Bound states of a waveguide junction with three leads

· · ← A · · · · ·
· · · B · C · · ·
· · · D · E F G ·
← H I J K L · M N
· O P · Q · · R ·
· · S · T U · V →

A to V are unit squares. Each arrow continues its row or column to infinity. With hard walls, bound the eigenvalues λₙ of −∇² below the continuum.

Bounds are rounded outwards (lower ones down, upper ones up). Gaps and binding energies come from the printed numbers.

The leads are 1 wide, so the continuum's edge is π² = 9.869604. Cutting off the leads and separating these pieces, with Neumann conditions on all sides that aren't entirely wall, can only lower any level that lies below the edge:

piece | size | hard on | levels/π²
A, G | 1×1 | right, top | (1/2)² + (1/2)² = 1/2; too high: (1/2)² + (3/2)² = 5/2
BD | 1×2 | left, right | too high: 1 + 0 = 1
C | 1×1 | left, right, top | too high: 1 + (1/2)² = 5/4
E | 1×1 | left | (1/2)² + 0 = 1/4; too high: (1/2)² + 1 = 5/4
F | 1×1 | bottom, top | too high: 0 + 1 = 1
HI | 2×1 | top | 0 + (1/2)² = 1/4; (1/2)² + (1/2)² = 1/2; too high: 1 + (1/2)² = 5/4
J | 1×1 | bottom | 0 + (1/2)² = 1/4; too high: 1 + (1/2)² = 5/4
K | 1×1 | top | 0 + (1/2)² = 1/4; too high: 1 + (1/2)² = 5/4
L | 1×1 | right, bottom | (1/2)² + (1/2)² = 1/2; too high: (1/2)² + (3/2)² = 5/2
MN, OP | 2×1 | left, right | (1/2)² + 0 = 1/4; too high: 1 + 0 = 1
Q, R | 1×1 | left, right | too high: 1 + 0 = 1
S | 1×1 | left, right, bottom | too high: 1 + (1/2)² = 5/4
TU | 2×1 | left, right, bottom | (1/2)² + (1/2)² = 1/2; too high: 1 + (1/2)² = 5/4
V | 1×1 | left, bottom | (1/2)² + (1/2)² = 1/2; too high: (1/2)² + (3/2)² = 5/2

With twelve values below 1, at most twelve levels lie there. Hard walls around HIOP (2×2, with 1/2) prove at least one.

Cut each lead off. A hard wall at the cut raises the levels. A Robin wall with the coefficient κ = √(t − ε), where t is that lead's threshold, can only lower any level that lies below the energy ε. With ε at the edge, finite elements (Lehmann–Goerisch from below, Ritz from above) bracket the count:

lead kept, in widths | Robin levels ≥ | hard levels ≤ | count | time
0 | 4.084, 6.975, 7.566, 7.847, 8.240, 8.412, 8.632, 9.123, 9.781, 10.82 | 4.465, 7.002, 7.634, 7.942, 8.963, 9.775, 10.35 | 6 to 9 | 0.8 s
1/2 | 4.281, 6.988, 7.611, 7.909, 8.804, 8.926, 9.014, 9.232, 9.781, 10.80 | 4.312, 6.994, 7.622, 7.926, 8.922, 9.686, 9.739, 9.827, 9.946 | 8 to 9 | 0.9 s
3/2 | 4.296, 6.990, 7.616, 7.916, 8.869, 9.142, 9.228, 9.329, 9.782, 10.64 | 4.297, 6.992, 7.618, 7.919, 8.886, 9.279, 9.387, 9.428, 9.790, 10.85 | 9 | 1.0 s

Putting ε at each level gives the lower bounds below, and trial tails that decay at the rate κ give the upper ones. Binding is the edge minus the upper bound.

n | κ | lower | upper | binding/edge | gap/binding
1 | 2.36 | 4.29643 | 4.29646 | 56.5% | 0.00054%
2 | 1.696 | 6.99112 | 6.99131 | 29.2% | 0.0066%
3 | 1.5 | 7.61703 | 7.61733 | 22.8% | 0.013%
4 | 1.396 | 7.91778 | 7.91822 | 19.8% | 0.023%
5 | 0.9956 | 8.87778 | 8.87797 | 10.0% | 0.019%
6 | 0.8169 | 9.20186 | 9.20205 | 6.76% | 0.028%
7 | 0.7574 | 9.29548 | 9.29570 | 5.81% | 0.038%
8 | 0.7061 | 9.37065 | 9.37086 | 5.05% | 0.042%
9 | 0.2911 | 9.78435 | 9.78477 | 0.86% | 0.50%

So exactly nine levels lie below the edge. The maps give the trial probabilities in percent (uncertified), with the sign of ψ, or ± where both signs matter.

n = 1, with 1% in the leads:
 ·  · <1  ·  ·  ·  ·  ·
 ·  · <1  · <1  ·  ·  ·
 ·  · <1  · <1 <1 <1  ·
24 26  1 <1 <1  · <1 <1
21 26  · <1  ·  · <1  ·
 ·  1  · <1 <1  · <1  ·

n = 2, with under 1% in the leads:
  ·   ·  <1   ·   ·   ·   ·   ·
  ·   ·  <1   ·  +1   ·   ·   ·
  ·   ·  +4   · +10  +2  <1   ·
 −1  +2 +23 +35 +13   ·  <1  <1
 −1  <1   ·  +7   ·   ·  <1   ·
  ·  <1   ·  +1  <1   ·  <1   ·

n = 3, with under 1% in the leads:
  ·   ·  <1   ·   ·   ·   ·   ·
  ·   ·  <1   ·  +1   ·   ·   ·
  ·   ·  −1   · +11  +8 +17   ·
 <1  −1  −6  −2  +2   · +37  +7
 <1  <1   ·  <1   ·   ·  +6   ·
  ·  <1   ·  <1  <1   ·  +1   ·

n = 4, with under 1% in the leads (rounding makes the sum 101%):
  ·   ·  <1   ·   ·   ·   ·   ·
  ·   ·  <1   ·  +3   ·   ·   ·
  ·   ·  −4   · +29  +5  −4   ·
 +1  −3 −13  ±2  +9   · −18  −4
 +1  <1   ·  <1   ·   ·  −4   ·
  ·  <1   ·  <1  <1   ·  −1   ·

n = 5, with 4% in the leads:
  ·   ·  −2   ·   ·   ·   ·   ·
  ·   ·  −2   ·  −2   ·   ·   ·
  ·   ·  −5   ·  −8  −4  <1   ·
 +6  −8 −11 +15  +3   ·  +1  <1
 +3  −1   · +13   ·   ·  +1   ·
  ·  <1   ·  +9  +2   ·  <1   ·

n = 6, with 29% in the leads:
  ·   · +41   ·   ·   ·   ·   ·
  ·   · +19   ·  <1   ·   ·   ·
  ·   ·  +2   ·  <1  <1  <1   ·
 +4  −1  −1  <1  <1   ·  <1  <1
 ±1  −2   ·  <1   ·   ·  <1   ·
  ·  <1   ·  <1  <1   ·  <1   ·

n = 7, with 32% in the leads:
  ·   ·  <1   ·   ·   ·   ·   ·
  ·   ·  <1   ·  <1   ·   ·   ·
  ·   ·  <1   ·  <1  −1  −4   ·
 −1  <1  <1  <1  <1   ·  −2  <1
 <1  +1   ·  <1   ·   · +15   ·
  ·  <1   ·  <1  <1   · +44   ·

n = 8, with 19% in the leads:
  ·   ·  +3   ·   ·   ·   ·   ·
  ·   ·  +1   ·  <1   ·   ·   ·
  ·   ·  −1   ·  <1  <1  <1   ·
−24  ±2  −3  ±1  <1   ·  <1  <1
 ±3 +26   ·  +3   ·   ·  <1   ·
  ·  +6   ·  +5  +2   ·  −1   ·

n = 9, with 1% in the leads:
  ·   ·  <1   ·   ·   ·   ·   ·
  ·   ·  <1   ·  +1   ·   ·   ·
  ·   ·  +1   ·  +3  +2  <1   ·
 +1  +3  ±2  −9  −5   ·  −1  <1
 −1  −2   · +10   ·   ·  <1   ·
  ·  −1   · +43 +14   ·  <1   ·